Pairing of 4 active neutrons in the orbits below ²⁰⁸Pb: quasi-spin bounds

Above a frozen core, the model keeps four levels (i13/2, p3/2, f5/2, p1/2) at ε = 0, 0.7, 1, 1.6 MeV, with room for Ω = 7, 2, 3, 1 time-reversed pairs. All 4 neutrons are paired (seniority 0). With p_j pairs in level j, and S₊ = Σ S_j₊ creating a pair in any state,
H = 1.4 p₂ + 2 p₃ + 3.2 p₄ − G S₊S₋, G = 0.6 MeV.
Bound the lowest energy E in this sector.

Bounds are rounded outwards (lower ones down, upper ones up), and the terms that go into them to the safe side. Gaps come from the printed numbers, unless stated otherwise.

The levels are quasi-spins 7/2, 1, 3/2, 1/2, with S_j₊S_j₋ = p_j(Ω_j − p_j + 1). The Fermi sea p = (2, 0, 0, 0) gives E ≤ 0 − 0.6·(2·6) = −7.2. The total quasi-spin is ≤ 13/2, so its Casimir gives S₊S₋ ≤ 2·12 = 24 and E ≥ 0 − 0.6·24 = −14.4. The state φ that attains 24 fills each level to 2/13, and has energy (2/13)·12 − 14.4 ≤ −12.55.

Cauchy–Schwarz. With weights w = 0.528, 0.17, 0.234, 0.068 of sum 1, S₊S₋ ≤ Σ S_j₊S_j₋/w_j, so H ≥ Σ f_j(p_j) with convex f_j:
f₁ = −(0.6/0.528) p(8 − p), increments −7.95, −5.68, −3.41, −1.14, 1.14, 3.41, 5.68
f₂ = 1.4 p − (0.6/0.17) p(3 − p), increments −5.66, 1.40
f₃ = 2 p − (0.6/0.234) p(4 − p), increments −5.69, −0.56, 4.56
f₄ = 3.2 p − (0.6/0.068) p(2 − p), increments −5.62
The 2 smallest increments end at −5.69 (next: −5.68) and give p = (1, 0, 1, 0), so E ≥ −7.955 + 0 − 5.693 + 0 ≥ −13.65.

Two-level pieces. Write H as a sum of three pieces, each with one step of the spectrum and a share of G, so that E is at least the sum of their minima. With q pairs above level k, a piece is tridiagonal in q, for two quasi-spins that Perron–Frobenius makes maximal.
k | piece | quasi-spins | q | lowest ≥
1 | 1.4 q − 0.366 S₊S₋ | 7/2, 3 | 0 to 2 | −7.6735
2 | 0.6 q − 0.132 S₊S₋ | 9/2, 2 | 0 to 2 | −2.8714
3 | 1.2 q − 0.102 S₊S₋ | 6, 1/2 | 0 to 1 | −2.3471
Piece 1 has diagonal (−4.392, −3.358, −0.86) and off-diagonal −0.366·(√72, √70). Shifted by 7.6735, its pivots are 3.28, 1.38, 0.00059 > 0.
Piece 2 has diagonal (−2.112, −1.116, 0.408) and off-diagonal −0.132·(8, √54). Shifted by 2.8714, its pivots are 0.759, 0.287, 0.00052 > 0.
Piece 3 has diagonal (−2.244, −0.126) and off-diagonal −0.102·(√22). Shifted by 2.3471, its pivots are 0.103, 0.0010 > 0.
Summing all three, E ≥ −12.892.

Schur complement. The state φ draws 2 of 13 places without replacement, so its energy variance is (2·11/12)·[26.16/13 − (12/13)²] ≤ 2.1272. Orthogonal to φ the quasi-spin is ≤ 11/2, so S₊S₋ ≤ 1·11 and H ≥ 0 − 0.6·11 = −6.6. With φ's energy rounded down, the lower root of (−12.5539 − E)(−6.6 − E) = 2.1272 gives E ≥ −12.892.

Barta. No off-diagonal element of H is positive, so E is at least the least local energy Hψ/ψ of any ψ > 0. With the amplitude Π x_j^p_j on each placement of the 2 pairs, Hψ/ψ = Σ 2ε_j p_j − G[2 + (Σ p_j/x_j)(Σ (Ω_j − p_j) x_j)]. For x = 1, 0.8336, 0.7781, 0.686, the five lowest of the 9 fillings p and the highest are
(0, 0, 1, 1): 5.2 − 0.6·(2 + 2.74291·10.2234) ≥ −12.8252
(2, 0, 0, 0): 0 − 0.6·(2 + 2·9.6875) ≥ −12.8250
(0, 0, 2, 0): 4 − 0.6·(2 + 2.570364·10.1313) ≥ −12.8247
(0, 2, 0, 0): 2.8 − 0.6·(2 + 2.39924·10.0203) ≥ −12.8247
(0, 1, 1, 0): 3.4 − 0.6·(2 + 2.484798·10.0758) ≥ −12.8218
(1, 0, 0, 1): 3.2 − 0.6·(2 + 2.45773·10.0015) ≥ −12.7486
So E ≥ −12.8252.

The projected BCS state (S₁₊ + 0.83 S₂₊ + 0.78 S₃₊ + 0.68 S₄₊)²|0⟩/2! has a squared norm of about 52.2, the t² coefficient of (1 + t)⁷ (1 + 0.6889 t)² (1 + 0.6084 t)³ (1 + 0.4624 t). It has ⟨p⟩ ≈ 1.30, 0.263, 0.351, 0.0903 and, from unrounded values, Σ 2ε_j⟨p_j⟩ ≤ 1.36017 and ⟨S₊S₋⟩ ≥ 23.61157, so E ≤ 1.36017 − 0.6·23.61157 ≤ −12.8067. Barta's least and greatest local energies Hψ/ψ for a converged ψ > 0 (9 components, 10 ms) give −12.8070 ≤ E ≤ −12.8069, with ⟨p⟩ ≈ 1.30, 0.265, 0.349, 0.0910. That upper bound is a gain of 5.6069 MeV on the sea, of which this projected state misses 0.0036%.

The column G = 0.6 gives the gap from each lower bound above to −12.8069, as a share of that gain. The other two use their own gains, and retuned, unrounded bounds.
method | G = 0.15 | G = 0.6 | G = 2.4 | time
Casimir | 142% | 28% | 6.6% | <1 ms
Cauchy–Schwarz | 4.9% | 15% | 17% | 50 ms
two-level pieces | 12% | 1.5% | 0.10% | 30 ms
Schur | 83% | 1.5% | 0.020% | <1 ms
Barta | 3.8% | 0.33% | 0.020% | 10 ms